Local energies of the fully frustrated transverse-field Ising ladder

Each cell n ∈ ℤ has two spins ½, with Pauli matrices (Xₙ, Yₙ, Zₙ) and (X′ₙ, Y′ₙ, Z′ₙ), and

H = Σₙ [−ZₙZₙ₊₁ + Z′ₙZ′ₙ₊₁ − 0.25 ZₙZ′ₙ − 1.5 (Xₙ + X′ₙ)].

Bound the ground-state energy per cell, e, by Barta's inequality with Jastrow functions.

Bounds are rounded outwards (lower ones down, upper ones and ⟨H⟩ up), but a fraction's decimal after ≈ is rounded to the nearest. Gaps come from the printed bounds.

No off-diagonal element in the z basis is positive. The ground state is then nonnegative, so for any ψ > 0, e is an average of the local energy Hψ/ψ per cell over configurations, and at least its minimum. A pattern lists the sites in the order 1, 1′, 2, … and repeats.

For ψ = 1 the local energy is −3.25 on ↑↑, −2.75 on ↑↓, −5 on ↑↑↑↓, −1 on ↑↑↓↑, −53/12 on ↑↑↑↑↑↓ and −4.25 on ↑↑↑↓↑↓, and a search of all patterns finds nothing lower than −5.

For ψ = Πₙ u^((1/2) ZₙZ′ₙ) v^((1/2) ZₙZₙ₊₁) w^((1/2) Z′ₙZ′ₙ₊₁), lowering Zₙ multiplies ψ by u^(−Z′ₙ) v^(−Zₙ₋₁ − Zₙ₊₁); lowering Z′ₙ, by u^(−Zₙ) w^(−Z′ₙ₋₁ − Z′ₙ₊₁) (with the values before the move).

pattern | local energy | at u = 10/9, v = 4/3, w = 3/4
↑↑ | −0.25 − 1.5(u⁻¹v⁻² + u⁻¹w⁻²) | −3.4094
↑↓ | 0.25 − 1.5(uv⁻² + uw⁻²) | −3.6505
↑↑↑↓ | −2 − 0.75(u⁻¹v⁻² + u⁻¹w² + uv⁻² + uw²) | −3.6969
↑↑↓↑ | 2 − 0.75(u⁻¹w⁻² + u⁻¹v² + uw⁻² + uv²) | −3.3630
↑↑↓↓ | −0.25 − 1.5(u⁻¹w² + u⁻¹v²) | −3.4094
↑↓↓↑ | 0.25 − 1.5(uw² + uv²) | −3.6505

Each piece of the local energy depends on at most five consecutive spins, so a configuration is a path through overlapping words, and the lowest is a cycle. The table shows a few, including the lowest from a search of them all, the pattern ↑↑↑↓, so e ≥ −1183/320 ≈ −3.6969.

For ψ = Πₙ u^((1/2) (ZₙZ′ₙ + ZₙZₙ₊₂ + Z′ₙZ′ₙ₊₂)) v^((1/2) ZₙZₙ₊₁) w^((1/2) Z′ₙZ′ₙ₊₁), lowering Zₙ multiplies ψ by u^(−Zₙ₋₂ − Z′ₙ − Zₙ₊₂) v^(−Zₙ₋₁ − Zₙ₊₁); lowering Z′ₙ, by u^(−Z′ₙ₋₂ − Zₙ − Z′ₙ₊₂) w^(−Z′ₙ₋₁ − Z′ₙ₊₁).

pattern | local energy | at u = 18/17, v = 15/11, w = 11/15
↑↑ | −0.25 − 1.5(u⁻³v⁻² + u⁻³w⁻²) | −3.2793
↑↓ | 0.25 − 1.5(u⁻¹v⁻² + u⁻¹w⁻²) | −3.1461
↑↑↑↓ | −2 − 0.75(u⁻³v⁻² + u⁻³w² + u⁻¹v⁻² + u⁻¹w²) | −3.441405
↑↑↓↑ | 2 − 0.75(u⁻³w⁻² + u⁻³v² + u⁻¹w⁻² + u⁻¹v²) | −2.9840
↑↑↑↑↑↑↑↓ | −1.125 − 1.125u⁻³v⁻² − 0.75u⁻³ − 0.375(u⁻¹v⁻² + uw⁻² + u³w²) | −3.4347
↑↑↓↓↓↑↓↓ | −1.125 − 0.75u⁻³ − 1.125u⁻³w² − 0.375(u⁻¹w² + uv² + u³v⁻²) | −3.4347

With words of nine spins, the search finds no cycle below the pattern ↑↑↑↓, so e ≥ −3.4415.

A matrix-product state of bond dimension 32 gives e ≤ −3.351. Each row below optimizes one factor for every product of z components of its type and of even degree. Distances count places in the order above. The factors printed above were simplified, so a row of the same type can do better. A gap is the distance to −3.351 as a fraction of |e| ≈ 3.351.

products | factors | e ≥ | gap | some lowest patterns | ⟨H⟩ in ψ | time
pairs, distance ≤ 1 | 2 | −5 | 49% | ↑↑↑↓ | −2.99999 | 0.01 s
pairs, distance ≤ 2 | 4 | −3.612 | 7.8% | ↑↑, ↓↑, ↑↑↑↓ | −3.338 | 0.01 s
pairs, distance ≤ 3 | 6 | −3.612 | 7.8% | ↑↑, ↓↑, ↑↑↑↓ | −3.334 | 0.01 s
pairs, distance ≤ 4 | 8 | −3.435 | 2.5% | ↑↑↑↓, ↑↑↑↑↑↑↑↓, ↑↑↓↓↓↑↓↓ | −3.3490 | 0.04 s
pairs, distance ≤ 5 | 10 | −3.435 | 2.5% | ↑↑↑↓, ↓↑↓↓, ↑↑↑↑↑↑↑↓ | −3.3490 | 0.04 s
pairs, distance ≤ 6 | 12 | −3.408 | 1.7% | ↑↑↑↓, ↓↑↓↓, ↑↑↑↑↑↓ | not computed | 0.2 s
degree ≤ 4, distance ≤ 3 | 8 | −3.612 | 7.8% | ↑↑, ↓↑, ↑↑↑↓ | −3.334 | 0.02 s
degree ≤ 4, distance ≤ 4 | 16 | −3.435 | 2.5% | ↑↑↑↓, ↓↑↓↓, ↑↑↑↑↑↑↑↓ | −3.3489 | 0.1 s

So local energies and that state give −3.408 ≤ e ≤ −3.351. The lower bound comes from the optimized factors of the row “pairs, distance ≤ 6”, by a separate certificate that is not printed. For comparison, locally translation-invariant density matrices on seven spins give e ≥ −3.411 (0.3 s).